The order of the low levels of He₃H⁵⁺ (line, R = 2.5 bohr)

Two electrons move in the continuum around fixed nuclei: He(1), He(2), He(3) and H lie on a line in that order, with spacing R, where R = 2.5. In atomic units Ĥ = h₁ + h₂ + 1/r₁₂, with h = −∇²/2 − 2/r_He(1) − 2/r_He(2) − 2/r_He(3) − 1/r_H. Energies omit the nuclear repulsion, 2/2.5 + 2·4/2.5 + 2/5 + 4/5 + 2/7.5 ≈ 5.467. The point group is C∞v, of whose rotations about the z axis only multiples of 45° are used to sort the states. Levels are numbered 1¹Σ⁺, 2¹Σ⁺, … in each sector. How much of their order can be proved?

Bounds are rounded outwards (lower ones down, upper ones up). Gaps come from the printed numbers.

The states of h below −1.12 are counted by the eigenvalues above 1 of its Birman–Schwinger kernel. Expanding that in 2024 Sturmians, with a bound on the rest, shows that eigenvalue number 25 is at most 0.996, so there are only 24: 10×σ + 5×π + 2×δ. Gaussian orbitals |i⟩ approximate those, and 3×σ + 2×π more allow for correlation. Bounds on their residuals prove h ≥ Σ eᵢ|i⟩⟨i| − 1.12(1 − P), where P projects on all 31. These are the main ones used below, with their radius about the centre of charge, their mean inverse distance from each kind of centre (which shows where they sit) and their e:

orbital | √⟨r²⟩ | ⟨1/r_He(1)⟩ | ⟨1/r_He(2)⟩ | ⟨1/r_He(3)⟩ | ⟨1/r_H⟩ | e
1σ | 1.26 | 0.41 | 1.80 | 0.54 | 0.22 | −3.847
2σ | 1.93 | 0.26 | 0.57 | 1.84 | 0.37 | −3.588
3σ | 3.17 | 1.93 | 0.50 | 0.24 | 0.14 | −3.346

Without repulsion a configuration has its bare energy, the sum of its e. A state with an electron outside P is only known to lie above −3.847 − 1.12 = −4.967, a ceiling on every bound from these orbitals. Bazley's projection restores part of the repulsion: by Cauchy–Schwarz, 1/r₁₂ is at least the operator that is (Q r₁₂ Q)⁻¹ on a set Q of configurations and 0 elsewhere, so that replacement lowers every level. Here Q holds all 961 products, and the true Ĥ in the same space gives upper bounds (38 s). Each gap is relative to the level's distance below the one-electron ion at −3.832.

level | leading configuration (uncertified) | its bare energy | lower | upper | gap
1¹Σ⁺ | 1σ 2σ 47% | −3.847 − 3.588 = −7.435 | −7.089 | −7.052 | 1.1%
1³Σ⁺ | 1σ 2σ 97% | −3.847 − 3.588 = −7.435 | −7.052 | −7.021 | 0.97%
2¹Σ⁺ | 1σ 3σ 66% | −3.847 − 3.346 = −7.193 | −6.858 | −6.819 | 1.3%
2³Σ⁺ | 1σ 3σ 83% | −3.847 − 3.346 = −7.193 | −6.834 | −6.799 | 1.2%
3¹Σ⁺ | 2σ 3σ 74% | −3.588 − 3.346 = −6.934 | −6.720 | −6.676 | 1.5%
3³Σ⁺ | 2σ 3σ 83% | −3.588 − 3.346 = −6.934 | −6.674 | −6.639 | 1.2%
4¹Σ⁺ | (1σ)² 40% | −3.847 − 3.847 = −7.694 | −6.492 | −6.361 | 5.2%
5¹Σ⁺ | (2σ)² 79% | −3.588 − 3.588 = −7.176 | −6.203 | −6.061 | 6.4%

The same calculation puts every other level at −5.754 or above, so exactly 5·1 + 3·3 = 14 states lie lower, counting each level's spin and spatial degeneracy. The proved order is {1¹Σ⁺, 1³Σ⁺} < {2¹Σ⁺, 2³Σ⁺} < 3¹Σ⁺ < 3³Σ⁺ < 4¹Σ⁺ < 5¹Σ⁺, with overlapping enclosures in braces. Repulsion puts 3³Σ⁺ below 5¹Σ⁺, although 2σ 3σ starts 0.242 above (2σ)².

Separate Temple–Lehmann bounds with correlated Gaussians narrow 1¹Σ⁺ to [−7.054467, −7.053547] and 1³Σ⁺ to [−7.022338, −7.021797]. That sharpens the order to 1¹Σ⁺ < 1³Σ⁺ < {2¹Σ⁺, 2³Σ⁺} < 3¹Σ⁺ < 3³Σ⁺ < 4¹Σ⁺ < 5¹Σ⁺.

Where one configuration makes up at least half of both a triplet and a singlet of the same symmetry, the best of these enclosures test Hund's rule. The means are those of the pure configuration in each spin:

configuration | levels | ⟨r₁₂⟩ | ⟨1/r₁₂⟩ | singlet − triplet | lower level
1σ 3σ | 2³Σ⁺, 2¹Σ⁺ | 2.82, 2.67 | 0.393, 0.500 | [−0.059, 0.015] | undecided
2σ 3σ | 3³Σ⁺, 3¹Σ⁺ | 4.63, 4.41 | 0.239, 0.306 | [−0.081, −0.002] | singlet